Extending a lower bound as orbitals are added: 6 electrons in 5 orbitals of metaboric acid with its O1–H bond stretched to 1.25 Å

Metaboric acid (BHO₂, SMILES OB=O, with its heavy atoms numbered from the left), with its O1–H bond stretched from 0.95 to 1.25 Å. It lies in the xy plane. Bond lengths in Å: B–O3 1.20. We keep 6 electrons in 5 localized RHF/6-31G* orbitals, and freeze the other 16. Filled in the mean field: 1 = σ(O1–H), 2 = pz(O1), 3 = π(B–O3). Empty: 4 = σ*(O1–H), 5 = π*(B–O3).

Let a_p and b_p remove an up and a down electron from orbital p, and E_pq = a_p†a_q + b_p†b_q. Then H = Σ h_pq E_pq + ½ Σ (pq|rs) (E_pq E_rs − δ_qr E_ps) is defined by these rounded integrals, with h_pq = h_qp and (pq|rs) = (qp|rs) = (rs|pq). Any others are set to zero. That can drop small repulsion integrals, apart from their mean field, which we add to h. With that and the rounding, this H is only a model of the active space. Energies are in millihartree.
h11 = −3011, h22 = −2904, h33 = −2020, h44 = −2139, h55 = −1765, h13 = 1, h14 = −455, h15 = −133, h34 = −1, h35 = −39, h45 = −52
(11|11) = 689, (11|22) = 581, (11|33) = 209, (11|44) = 611, (11|55) = 307, (22|22) = 724, (22|33) = 235, (22|44) = 484, (22|55) = 347, (33|33) = 645, (33|44) = 186, (33|55) = 461, (44|44) = 642, (44|55) = 263, (55|55) = 475
(12|12) = 36, (13|13) = 2, (14|14) = 177, (15|15) = 22, (24|24) = 18, (25|25) = 5, (34|34) = 3, (35|35) = 109, (45|45) = 10
(11|13) = 17, (11|14) = 88, (11|15) = 73, (11|34) = −12, (11|35) = 41, (11|45) = 39, (22|13) = 4, (22|14) = 169, (22|15) = 53, (22|34) = −3, (22|35) = 46, (22|45) = 45, (33|13) = −6, (33|14) = 26, (33|15) = −24, (33|34) = 26, (33|35) = −130, (33|45) = −15, (44|13) = 19, (44|14) = −16, (44|15) = 62, (44|34) = −19, (44|35) = 32, (44|45) = 24, (55|13) = −12, (55|14) = 58, (55|15) = −22, (55|34) = 10, (55|45) = −2
(12|24) = 22, (12|25) = 3, (13|14) = −5, (13|15) = 6, (13|35) = −5, (14|15) = 20, (14|34) = 10, (14|35) = 10, (14|45) = 31, (15|35) = −3, (15|45) = 11, (24|25) = 3, (34|35) = −11, (35|45) = 7

We have numbered the empty orbitals roughly in order of falling occupation, from a preliminary diagonalization of the whole active space. We begin with orbitals 1 to 4, dropping every term of H that has another, and then bring back orbital 5. H, E₀, the operators and the sums over orbitals always refer to the orbitals kept so far.

E₀ is the lowest energy of this finite-basis H for 6 electrons with total spin 0. ⟨H⟩ is linear in the moments γ_pq = ⟨E_pq⟩ and Γ(pq|rs) = ⟨E_pq E_rs⟩ − δ_qr γ_ps, the spin-free one- and two-electron reduced density matrices (RDMs). As H is real, we can take the state to be real, with γ_pq = γ_qp and Γ(pq|rs) = Γ(rs|pq) = Γ(qp|sr). Minimizing ⟨H⟩ over all values of the moments that meet a chosen set of necessary conditions is a semidefinite program, and gives a lower bound (the variational 2-RDM method, or bootstrap).

Our operators are the excitations E_pq, the triplet excitations M_pq = √6 b_p†a_q, the singlet pairs S_pq = b_q a_p + b_p a_q, the triplet pairs T_pq = √6 a_q a_p, the hole pairs S† and T†, and c_p = √2 a_p and c†. The square roots only clear fractions. Averaging a state over all directions of its spin leaves γ and Γ unchanged, so we always do so, for trial states too. Then γ and Γ determine the averages of our operators' products. Normal ordering gives
⟨E_pq†E_rs⟩ = δ_pr γ_qs + Γ(qp|rs)
⟨M_pq†M_rs⟩ = 3δ_pr γ_qs − Γ(qp|rs) − 2Γ(qs|rp)
⟨S_pq†S_rs⟩ = Γ(pr|qs) + Γ(ps|qr)
⟨T_pq†T_rs⟩ = Γ(pr|qs) − Γ(ps|qr)
For holes, add 2δ_pq w_rs + 2δ_rs w_pq − δ_ps w_rq − δ_rq w_ps to each Γ(pq|rs), where w = δ − γ.

The N-representability conditions that we impose are:
- Sum rules, two for the number of electrons and one for the total spin: Σ γ_pp = 6, Σ_r Γ(pq|rr) = 5γ_pq and Σ_r Γ(pr|rq) = −γ_pq.
- Box bounds: 0 ≤ γ_pp ≤ 2, 0 ≤ Γ(pp|qq) ≤ 4, and any other γ is within ±1 and Γ within ±2.
- ⟨A†A⟩ ≥ 0 for each single operator A above.
- The square O†O has ⟨O†O⟩ ≥ 0 for every real combination O of the operators in a chosen basis, so that their moment matrix ⟨A†B⟩ is positive semidefinite. It has a block for each type of operator, and the constant 1 counts as type E. Complete blocks give the P (S, T), Q (S†, T†) and G (E, M) conditions. With only two holes, as at the start, Q alone would already be exact.

This H is small enough to diagonalize, so we do that first. To make a trial state, we take the main kets of the exact lowest state, and optimize and round their amplitudes. This trial state, which we don't normalize, gives an upper bound. In its kets, pq creates the singlet pair a_p†b_q† + a_q†b_p†, and pp creates a_p†b_p†.
ψ = 100|11 22 33⟩ − 14|22 33 44⟩ − 2|14 22 33⟩ + |13 22 44⟩
Its energy is U ≈ −9813.494, and its correlation energy, counted from its first ket, is 25. The orbitals hold 1.96, 2.00, 2.00 and 0.04 electrons. By the gap we mean U minus the lower bound, and by a gain or loss a rise or fall of the lower bound. We also solve with complete blocks beforehand, and use that bound and E₀ to judge our progress and decide when to stop.

We start with an empty basis. The bound is then −11967.

At each step we look for single operators or small groups that would rule out the current minimizer, and shortlist them, mainly by cheap estimates that use ψ. We try each candidate by solving again, and keep the one that raises the bound most per operator. Those that we show or work through are picked afterwards: the winner, and a sample that favours large gains and violations. Choices are made before rounding, and ties or very near ties are broken arbitrarily. Gains, losses and computed bounds follow from the rounded gaps, so a very small gain or loss shows as zero. Moments, matrix entries, weights and other diagnostics are each rounded from unrounded values, so they can disagree in the last digits, or show as zero when small. Numbers are computed in floating point unless they are called proved. Proved bounds are rounded outwards, and the windows between them come from the printed numbers, as do percentages. By the minimizer we mean the optimal moments, taken near their analytic centre if they aren't unique.

In tables, O combines the new operators, and perhaps some already in the basis, so that its square has a negative average at the minimizer.

Steps 1 and 2, showing only what we keep:
step | gap | add | O | ⟨O†O⟩ | in ψ | gain
1 | 2154 | M21, M24 | M21 − M24 | −16 | 0 | 442
2 | 1712 | M11, M14 | M11 − M14 | −14 | 0.1 | 409

The dual solution is a certificate: it writes ⟨H⟩ as the bound plus nonnegative terms, such as weighted squares. A term's slack is its value in ψ, so the slacks add up to the gap and show where the bound, or ψ, falls short. In a tight certificate, an operator's square can therefore have a large weight only if the operator nearly annihilates ψ. A certificate's split into squares isn't unique, so squares that we quote in different places can come from different splits.

Step 3. The gap is 1303. We try 22 candidates, and show 11.
(a) The minimizer has Γ(13|14) = 2 (0.00 in ψ; coefficient −10 in ⟨H⟩, counting every term with this moment) and Γ(13|44) = −2 (−0.01 in ψ; coefficient 38 in ⟨H⟩). For A = M14, B = M31 and C = M34,
⟨A†A⟩ = 3γ44 − 2Γ(11|44) − Γ(14|41) = 0
⟨A†B⟩ = −3Γ(13|14) = −6, ⟨B†B⟩ = 3γ11 − 2Γ(11|33) − Γ(13|31) = 0
⟨A†C⟩ = −2Γ(13|44) − Γ(14|43) = 5.20, ⟨B†C⟩ = 3γ14 − Γ(13|34) − 2Γ(14|33) = 4, ⟨C†C⟩ = 3γ44 − 2Γ(33|44) − Γ(34|43) = 0
So O = A + 0.9B − 0.9C has ⟨O†O⟩ = −27, against 0.1 in ψ.
Adding M31 and M34 would constrain Γ(13|34), Γ(13|44), Γ(11|34), Γ(11|13) and 2 more, whose box-bound terms have slack 162 + 69 + 45 + 21 + 29 = 326. They gain 257, and separately they gain 73 and 121.
(b) The minimizer has Γ(14|14) = −2 (−0.27 in ψ; coefficient 177 in ⟨H⟩), γ11 = 2, γ44 = 0 and Γ(14|41) = 0. For O = E14 + 0.6 E41,
⟨O†O⟩ = [γ44 + Γ(14|41)] + 0.36[γ11 + Γ(14|41)] + 1.2Γ(14|14) = 0.00 + 0.72 − 2.40 = −1.68, against 0.42 in ψ.
Adding E14 and E41 would constrain Γ(14|14), whose box-bound term has slack 305. They gain 310.
(c) The minimizer has Γ(11|44) = 0. For O = M14 − 0.6 M41,
⟨O†O⟩ = [3γ44 − 2Γ(11|44) − Γ(14|41)] + 0.36[3γ11 − 2Γ(11|44) − Γ(14|41)] + 3.6Γ(14|14) = 0.00 + 2.16 − 7.20 = −5.04, against 1.2 in ψ.
Adding M41 would constrain Γ(14|14), whose box-bound term has slack 305. It gains 365.
Gains from other candidates: M12 → 160; M31 → 73; M33 → 131; M34 → 121; M44 → 47; S11 and S44 → 260; S11†, S22† and S44† → 436; S33† and S34† → 177.
We keep M41, which moves an electron from σ(O1–H) to σ*(O1–H) and flips its spin. To see why M14 and M41 go together, note that M14|22 33 44⟩ = −M41|11 22 33⟩. These kets have amplitudes −14 and 100 in ψ, so they cancel in M14 − 0.14 M41. Its square averages to 0.0006 in ψ, against 0.12 for M14 alone. The new certificate has M41 in the square of M14 + 0.4 M11 − 0.2 M41, with weight 144, and its cross terms with M41 supply all of the coefficient 177 of Γ(14|14) in ⟨H⟩.

Steps 4 to 10, showing only what we keep:
step | gap | add | O | ⟨O†O⟩ | in ψ | gain
4 | 938 | M31, M33, M34 | M33 + 0.7 M31 − 0.7 M34 | −25 | <0.1 | 652
5 | 286.1 | M12 | M12 − M21 | −12 | 0.1 | 158.8
6 | 127.3 | M23 | M23 − M24 | −12 | 0 | 64.5
7 | 62.8 | M42 | M24 − 0.6 M42 | −5.1 | 2.1 | 34.6
8 | 28.19 | M22 | M22 + M31 | −5.9 | 0 | 16.04
9 | 12.15 | M43 | M34 − 0.6 M43 | −5.1 | 2.1 | 7.01
10 | 5.14 | M13 | M13 − M31 | −12 | 0.1 | 4.21

With 14 operators added, the gap is 0.928. We stop here to keep the program small. We try removing each operator in turn, and drop M23, which adds little. The gap is then 0.931.

The sum-of-squares certificate for the conditions that we chose, rounded to rational numbers and verified in exact arithmetic, proves E₀ ≥ −9814.425.

With the trial state, we have proved −9814.425 ≤ E₀ ≤ −9813.494, a window of 0.931, or 3.7% of ψ's correlation energy. Our earlier diagonalization gave E₀ ≈ −9813.688, so the lower bound is off by 0.737 and the upper by 0.194.

Now bring back orbital 5, π*(B–O3). That can lower E₀, so the last lower bound need not hold.

As before, we first diagonalize H, solve with complete blocks, and make a trial state:
ψ = 500|11 22 33⟩ − 71|22 33 44⟩ − 52|11 22 55⟩ + 14|11 22 35⟩ − 11|14 22 33⟩ + 9|11 22 45⟩ + 8|22 44 55⟩ + 7|13 22 44⟩ − 6|11 33 44⟩ − 5|22 33 45⟩ − 4|11 22 34⟩ − 4|14 22 35⟩ − 4|22 33 55⟩ + 3|14 22 55⟩ + 3|15 22 33⟩ − 3|22 35 44⟩
Its energy is U ≈ −9826.369, and its correlation energy, counted from its first ket, is 38. The orbitals hold 1.96, 2.00, 1.97, 0.04 and 0.02 electrons, each rounded separately.

With the basis that we have, the bound is −13731.

No operator in the basis acts on the new orbital yet. So for as long as box bounds account for over 30% of the gap, we try whole classes of operators that do, and keep the class that gains most per operator if it closes at least a fifth of the gap. The gap is 3905.
Terms with most slack, taking at most one from each block: 276(2 − Γ(33|35)) has 536; 122(2 − Γ(14|44)) has 244.
The off-diagonal moments that lower the minimizer's energy most, relative to ψ, are Γ(33|35) = 2 (0.06 in ψ; coefficient −260 in ⟨H⟩), Γ(14|22) = −1.40 (−0.08 in ψ; coefficient 338 in ⟨H⟩) and Γ(11|15) = −2 (0.01 in ψ; coefficient 146 in ⟨H⟩).
add | gain
E15, E25, E35, E45 | 154
E15, E25, E35, E45, E51, E52, E53, E54, E55 | 719
E51, E52, E53, E54 | 142
M15, M25, M35, M45 | 2181
M15, M25, M35, M45, M51, M52, M53, M54, M55 | 3139
M51, M52, M53, M54 | 1628
S15, S25, S35, S45, S55 | 612
S15†, S25†, S35†, S45†, S55† | 796
T15, T25, T35, T45 | 10
T15†, T25†, T35†, T45† | 11
We keep M15, M25, M35 and M45.

The gap is 1724.
Terms with most slack: the square of M43 + 0.27 M22 − 0.17 M33 − 0.14 M13 + … with weight 44 has 257; 115(2 + Γ(15|22)) has 233; 109(2 + Γ(35|35)) has 196.
Off the diagonal, the energy is lowered most by Γ(14|22) = −1.91 (−0.08 in ψ; coefficient 338 in ⟨H⟩), Γ(33|35) = 1.67 (0.06 in ψ; coefficient −260 in ⟨H⟩), Γ(15|22) = −2 (0.02 in ψ; coefficient 106 in ⟨H⟩) and Γ(35|35) = −2 (−0.21 in ψ; coefficient 109 in ⟨H⟩).
add | gain
E15, E25, E35, E45 | 73
E15, E25, E35, E45, E51, E52, E53, E54, E55 | 628
E51, E52, E53, E54 | 92
M51, M52, M53, M54 | 478
M51, M52, M53, M54, M55 | 958
S15, S25, S35, S45, S55 | 311
S15†, S25†, S35†, S45†, S55† | 423
T15, T25, T35, T45 | 30
T15†, T25†, T35†, T45† | 122
We keep M51, M52, M53, M54 and M55.

Steps 1 to 3, showing only what we keep:
step | gap | add | O | ⟨O†O⟩ | in ψ | gain
1 | 766 | S33†, S35†, S55† | S33† − 0.8 S35† + 0.8 S55† | −6.6 | 2.0 | 485
2 | 281.4 | T12†, T24† | T12† − 0.9 T24† | −4.6 | 0 | 142.0
3 | 139.4 | T25† | T25† − 0.9 T12† | −1.5 | <0.01 | 32.8

If a square averages to −v at the minimizer, forcing it up to zero should raise the bound by about kv²/2, where k is its stiffness. A new operator often gains more than that, since it allows other squares too. One extra solve gives the stiffness of every square: 1/k = gᵀ(∇²Φ)⁻¹g, where g is the gradient of that average with respect to the independent moments, and Φ = −μ Σ log det is the interior-point solver's barrier, summed over the blocks and scalar inequalities, at the central path's point with μ = gap/200. These estimates can be a poor guide, so we leave them out at steps where box bounds account for much of the gap.

Step 4. The gap is 106.6. We try 22 candidates, and show 6.
Slack in each block or other part of the certificate, leaving out any that rounds to zero: single operators 1, M 90, S† 16.
Off the diagonal, the energy is lowered most by Γ(14|22) = −0.37 (−0.08 in ψ; coefficient 338 in ⟨H⟩), Γ(14|41) = −0.34 (0.00 in ψ; coefficient 177 in ⟨H⟩), Γ(15|44) = −0.47 (0.00 in ψ; coefficient 124 in ⟨H⟩) and Γ(14|14) = −0.61 (−0.28 in ψ; coefficient 177 in ⟨H⟩).
add | lowest eigenvector of the enlarged matrix | eigenvalue −v | eigenvector's square in ψ | k | kv²/2 | gain
M32 | 0.7 M12 − 0.5 M32 − 0.4 M21 − 0.3 M24 + … | −0.57 | 0.14 | 0.12 | <0.1 | 0.0
S11†, S22†, S44† | 0.6 S11† + 0.6 S22† + 0.5 S44† + 0.2 S55† + … | −1.4 | 0.62 | 1.9 | 1.9 | 50.4
S11†, S44† | 0.7 S11† + 0.6 S44† + 0.3 S33† + 0.2 S35† + … | −0.73 | 0.90 | 130 | 35 | 31.0
S34† | 0.9 S33† − 0.4 S35† + 0.3 S34† + 0.2 S55† | −0.10 | 0.079 | 710 | 3.6 | 8.2
S44† | 0.8 S33† + 0.4 S35† + 0.3 S55† + 0.2 S44† | −0.071 | 0.46 | 630 | 1.6 | 2.3
T15†, T35† | 0.8 T35† − 0.6 T15† | −0.91 | 0.037 | 34 | 14 | 15.4
We keep S11†, S22† and S44†. Note that S11†|22 33 44⟩ = S44†|11 22 33⟩. These kets have amplitudes −71 and 500 in ψ, so they cancel in S11† + 0.14 S44†. Its square averages to 0.0011 in ψ, against 0.080 for S11† alone. The new certificate has S44† in the square of S11† + 0.33 S35† + 0.32 S44† + 0.25 S22† + …, with weight 79, and its cross terms with S44† supply 102 of the coefficient 177 of Γ(14|14) in ⟨H⟩.

Step 5. The gap is 56.2. We try 22 candidates.
Terms with most slack: the square of S11† + 0.97 S33† − 0.35 S35† + 0.34 S44† + … with weight 54 has 16; the square of M45 − 0.58 M11 + 0.53 M15 − 0.5 M22 + … with weight 38 has 13.
As a check, we then solve for each operator not yet in block M, with these gains: M23 → 4.5; M32 → 0.7; M44 → 0.0.
And for each not yet in block S†: S12† → 0.0; S13† → 5.3; S14† → 12.5; S15† → 6.3; S23† → 0.0; S24† → 0.0; S25† → 0.0; S34† → 6.8; S45† → 4.6.
And for each not yet in block T†: T13† → 0.0; T14† → 0.0; T15† → 0.0; T23† → 9.3; T34† → 0.0; T35† → 0.0; T45† → 0.0.
The best of these is also the best of our candidates. We keep S14†, which puts a singlet pair into σ(O1–H) and σ*(O1–H). Since S14† puts an electron into the nearly full σ(O1–H), it nearly annihilates ψ, and its square averages to only 0.0029 there. The new certificate has S14† in the square of S14† + 0.22 S35† + 0.08 S33† + 0.05 S22† + …, with weight 237, and its cross terms with S14† supply all of the coefficient 44 of Γ(12|42) in ⟨H⟩.

Step 6. The gap is 43.7. We try 22 candidates, and show 6.
Slack by part: single operators 0.4, M 28.8, S† 14.5.
add | eigenvector | −v | in ψ | k | kv²/2 | gain
E13, E22, E33 | 0.7 E13 + 0.5 E22 − 0.5 E33 | −0.27 | 0.030 | 110 | 4.0 | 3.6
M23 | 0.8 M23 − 0.5 M25 − 0.2 M21 − 0.2 M24 + … | −0.46 | 0.003 | 6.4 | 0.7 | 6.1
S14, S34, S44 | 0.7 S44 − 0.6 S14 − 0.3 S34 | −0.20 | 0.031 | 410 | 8.2 | 9.7
S13† | 0.7 S33† − 0.6 S13† + 0.2 S55† + 0.2 S14† + … | −0.19 | 0.070 | 120 | 2.2 | 8.2
S15† | 0.5 S15† − 0.5 S35† + 0.5 S14† + 0.4 S11† + … | −0.11 | 0.015 | 820 | 5.0 | 11.2
T23† | 0.6 T23† − 0.5 T12† + 0.5 T25† + 0.3 T24† | −0.58 | <0.001 | 55 | 9.3 | 8.4
We keep S15†, which puts a singlet pair into σ(O1–H) and π*(B–O3). Since S15† puts an electron into the nearly full σ(O1–H), it nearly annihilates ψ, and its square averages to only 0.041 there. The new certificate has S15† in the square of S14† + 0.42 S15† + 0.33 S11† − 0.19 S35† + …, with weight 196, and its cross terms with S15† supply 108 of the coefficient 146 of Γ(11|15) in ⟨H⟩.

Step 7. The gap is 32.5. We try 22 candidates, and show 6.
Slack by part: single operators 0.4, M 22.8, S† 9.3.
Terms with most slack: the square of M45 − 0.83 M22 − 0.73 M54 + 0.65 M14 + … with weight 31 has 8; the square of S33† − 0.75 S35† + 0.56 S11† + 0.2 S55† + … with weight 88 has 6.
add | eigenvector | −v | in ψ | k | kv²/2 | gain
E22, E33, E55 | 0.6 E22 − 0.6 E33 − 0.6 E55 | −0.094 | 0.0010 | 1200 | 5.3 | 7.3
S33, S35, S55 | 0.7 S55 − 0.7 S35 + 0.2 S33 | −0.26 | 0.067 | 150 | 5.1 | 6.2
S12†, S24† | 0.8 S12† + 0.6 S24† | −0.12 | 0 | 640 | 4.6 | 6.8
S12†, S24†, S25† | 0.7 S12† + 0.6 S24† + 0.3 S25† | −0.14 | <0.001 | 440 | 4.3 | 7.0
S34† | 0.6 S11† − 0.5 S34† − 0.5 S33† + 0.4 S15† + … | −0.084 | 0.046 | 27 | 0.1 | 5.5
T23† | 0.7 T23† + 0.5 T25† − 0.5 T12† + 0.2 T24† | −0.49 | <0.001 | 49 | 5.9 | 5.2
We keep S34†, which puts a singlet pair into π(B–O3) and σ*(O1–H).

Step 8. The gap is 27.02. We try 22 candidates, and show 6.
add | eigenvector | −v | in ψ | k | kv²/2 | gain
E11, E33, E44, E55 | 0.6 E55 − 0.5 E44 + 0.4 E33 − 0.4 E11 | −0.15 | 0.005 | 440 | 5.0 | 11.63
E14, E35, E41, E53 | 0.7 E14 + 0.6 E35 + 0.2 E41 + 0.2 E53 | −0.21 | 0.10 | 97 | 2.1 | 2.61
M23 | 0.8 M23 − 0.6 M25 − 0.3 M21 − 0.07 M24 + … | −0.24 | 0.001 | 10 | 0.29 | 2.33
S33, S35, S55 | 0.7 S55 − 0.7 S35 + 0.2 S33 | −0.19 | 0.037 | 160 | 2.9 | 4.59
T34, T35, T45 | 0.8 T35 − 0.5 T34 − 0.4 T45 | −0.11 | 0.022 | 80 | 0.48 | 1.07
T23† | 0.7 T23† + 0.5 T25† − 0.5 T12† + 0.2 T24† | −0.29 | <0.001 | 40 | 1.7 | 2.40
We keep E11, E33, E44 and E55. The sum E33 + E55 counts the electrons in π(B–O3) and π*(B–O3) together, and that number fluctuates much less than its parts: its variance is 0.0016 in ψ, against 0.047 for E33 alone. The new certificate has E33 in the square of E55 − 0.88 E44 + 0.82 E33 − 0.81 E11, with weight 81.

Step 9. The gap is 15.39. We try 25 candidates, and show 8.
Slack by part: E 0.6, M 12.4, S† 2.4.
(a) The minimizer has Γ(11|45) = −0.057 (−0.01 in ψ; coefficient 78 in ⟨H⟩), Γ(45|54) = −0.031 (0.000 in ψ; coefficient 10 in ⟨H⟩), Γ(33|45) = 0.023 (0.005 in ψ; coefficient −30 in ⟨H⟩), γ11 = 1.935, γ33 = 1.942, γ55 = 0.057, Γ(11|11) = 1.930, Γ(11|33) = 3.816 and Γ(33|33) = 1.925. For O = E45 + 0.6 E11 − 0.6 E33,
⟨O†O⟩ = [γ55 + Γ(45|54)] + 0.36[γ11 + Γ(11|11)] + 0.36[γ33 + Γ(33|33)] + 1.2Γ(11|45) − 1.2Γ(33|45) − 0.72Γ(11|33) = 0.026 + 1.391 + 1.392 − 0.068 − 0.028 − 2.748 = −0.035, against 0.054 in ψ.
Adding E45 would give the enlarged matrix the lowest eigenvalue −0.041, whose eigenvector's square has stiffness 1600, which suggests a gain of 1.3. It gains 3.39.
(b) The minimizer has Γ(14|51) = 0.034 (0.003 in ψ; coefficient 40 in ⟨H⟩), Γ(11|44) = 0.024, Γ(11|55) = 0.05, Γ(14|41) = −0.008 and Γ(15|51) = −0.03. For O = T14 + 0.8 T15,
⟨O†O⟩ = [Γ(11|44) − Γ(14|41)] + 0.64[Γ(11|55) − Γ(15|51)] + 1.6[Γ(11|45) − Γ(14|51)] = 0.032 + 0.051 − 0.146 = −0.063, against 0.030 in ψ.
Adding T14 and T15 would give eigenvalue −0.039 and stiffness 560, so we expect 0.43. They gain 0.72.
Gains from other candidates: E14, E35 and E53 → 2.93; E35 → 0.34; E35 and E41 → 1.90; M23 → 0.77; S45† → 0.64; T23† → 0.79.
We keep E45, which moves an electron from π*(B–O3) to σ*(O1–H). The new certificate has E45 in the square of E55 + 0.95 E33 − 0.95 E11 − 0.56 E45 + …, with weight 70, and its cross terms with E45 supply 74 of the coefficient 78 of Γ(11|45) in ⟨H⟩.

Step 10. The gap is 12.00. We try 25 candidates, and show 9.
(a) The minimizer has Γ(22|22) = 1.988 (2.000 in ψ) and Γ(24|25) = −0.05 (0.00 in ψ; coefficient 6 in ⟨H⟩). For A = S22†, B = S34† and C = S45†,
⟨A†A⟩ = 4 − 4γ22 + 2Γ(22|22) = 0.0020
⟨A†B⟩ = 2Γ(23|24) = −0.002, ⟨B†B⟩ = 2 − γ33 − γ44 + Γ(33|44) + Γ(34|43) = 0.015
⟨A†C⟩ = 2Γ(24|25) = −0.103, ⟨B†C⟩ = −γ35 + Γ(34|45) + Γ(35|44) = −0.07, ⟨C†C⟩ = 2 − γ44 − γ55 + Γ(44|55) + Γ(45|54) = 1.93
So O = A + 0.3B + 0.07C has ⟨O†O⟩ = −0.0058, against 0.010 in ψ.
Adding S45† would give eigenvalue −0.011 and stiffness 1700, so we expect 0.10. It gains 0.32.
(b) The minimizer has Γ(14|35) = −0.54 (−0.03 in ψ; coefficient 20 in ⟨H⟩). For A = E14, B = E35, C = E41 and D = E53,
⟨A†A⟩ = γ44 + Γ(14|41) = 0.05
⟨A†B⟩ = Γ(14|53) = −0.02, ⟨B†B⟩ = γ55 + Γ(35|53) = 0.05
⟨A†C⟩ = Γ(14|14) = −0.30, ⟨B†C⟩ = Γ(14|35) = −0.54, ⟨C†C⟩ = γ11 + Γ(14|41) = 1.94
⟨A†D⟩ = Γ(14|35) = −0.54, ⟨B†D⟩ = Γ(35|35) = −0.27, ⟨C†D⟩ = Γ(14|53) = −0.02, ⟨D†D⟩ = γ33 + Γ(35|53) = 1.95
So O = A + B + 0.4C + 0.4D has ⟨O†O⟩ = −0.64, against 0.27 in ψ.
Adding E14, E35, E41 and E53 would give eigenvalue −0.28 and stiffness 110, so we expect 4.3. They gain 6.04.
Gains from other candidates: E14, E35 and E41 → 3.86; E14, E35 and E53 → 3.02; E14 and E53 → 1.55; E31 → 0.26; E35 and E41 → 2.05; M23 → 0.11; T13†, T35† and T45† → 0.49.
We keep E14, E35, E41 and E53. Note that E35|11 22 55⟩ = E53|11 22 33⟩. These kets have amplitudes −52 and 500 in ψ, so they cancel in E35 + 0.1 E53. Its square averages to 0.0044 in ψ, against 0.026 for E35 alone. The new certificate has E53 in the square of E35 + 0.79 E14 + 0.16 E53 + 0.15 E41 + …, with weight 42, and its cross terms with E53 supply 10 of the coefficient 20 of Γ(14|35) in ⟨H⟩.

With 30 operators added, the gap is 5.96. We stop here to keep the program small. We try removing each operator in turn, and drop M12, which adds little. The gap is then 6.02.

The sum-of-squares certificate for the conditions that we chose, rounded to rational numbers and verified in exact arithmetic, proves E₀ ≥ −9832.39. These are some of its main squares:
weight | operator | slack
136 | M14 − 0.48 M22 + 0.2 M15 − 0.16 M54 + … | 0.8
108 | E14 + 0.31 E45 + 0.14 E41 + 0.11 E11 + … | 0.4
105 | E55 − 0.86 E11 + 0.86 E33 − 0.84 E44 + … | 0.5
76 | M35 + 0.34 M31 + 0.24 M55 − 0.13 M53 + … | 1.1
37 | S11† − 0.22 S34† + 0.19 S15† + 0.16 S44† + … | 0.4
Note that E14|22 33 44⟩ = E41|11 22 33⟩. These kets have amplitudes −71 and 500 in ψ, so they cancel in E14 + 0.14 E41. Its square averages to 0.0032 in ψ, against 0.043 for E14 alone.

With the trial state, we have proved −9832.39 ≤ E₀ ≤ −9826.36, a window of 6.03, or 16% of ψ's correlation energy. Our earlier diagonalization gave E₀ ≈ −9826.51, so the lower bound is off by 5.88 and the upper by 0.15.

Here is a summary, with the gaps that complete blocks would leave, alone and with the T1 and T2 conditions (⟨O†O + OO†⟩ ≥ 0 for every cubic O):
orbitals | operators kept | gap | with P, Q and G | with T1 and T2 too
4 | 13 | 0.931 | 0.194 | 0.194
5 | 42 | 6.02 | 1.071 | 0.144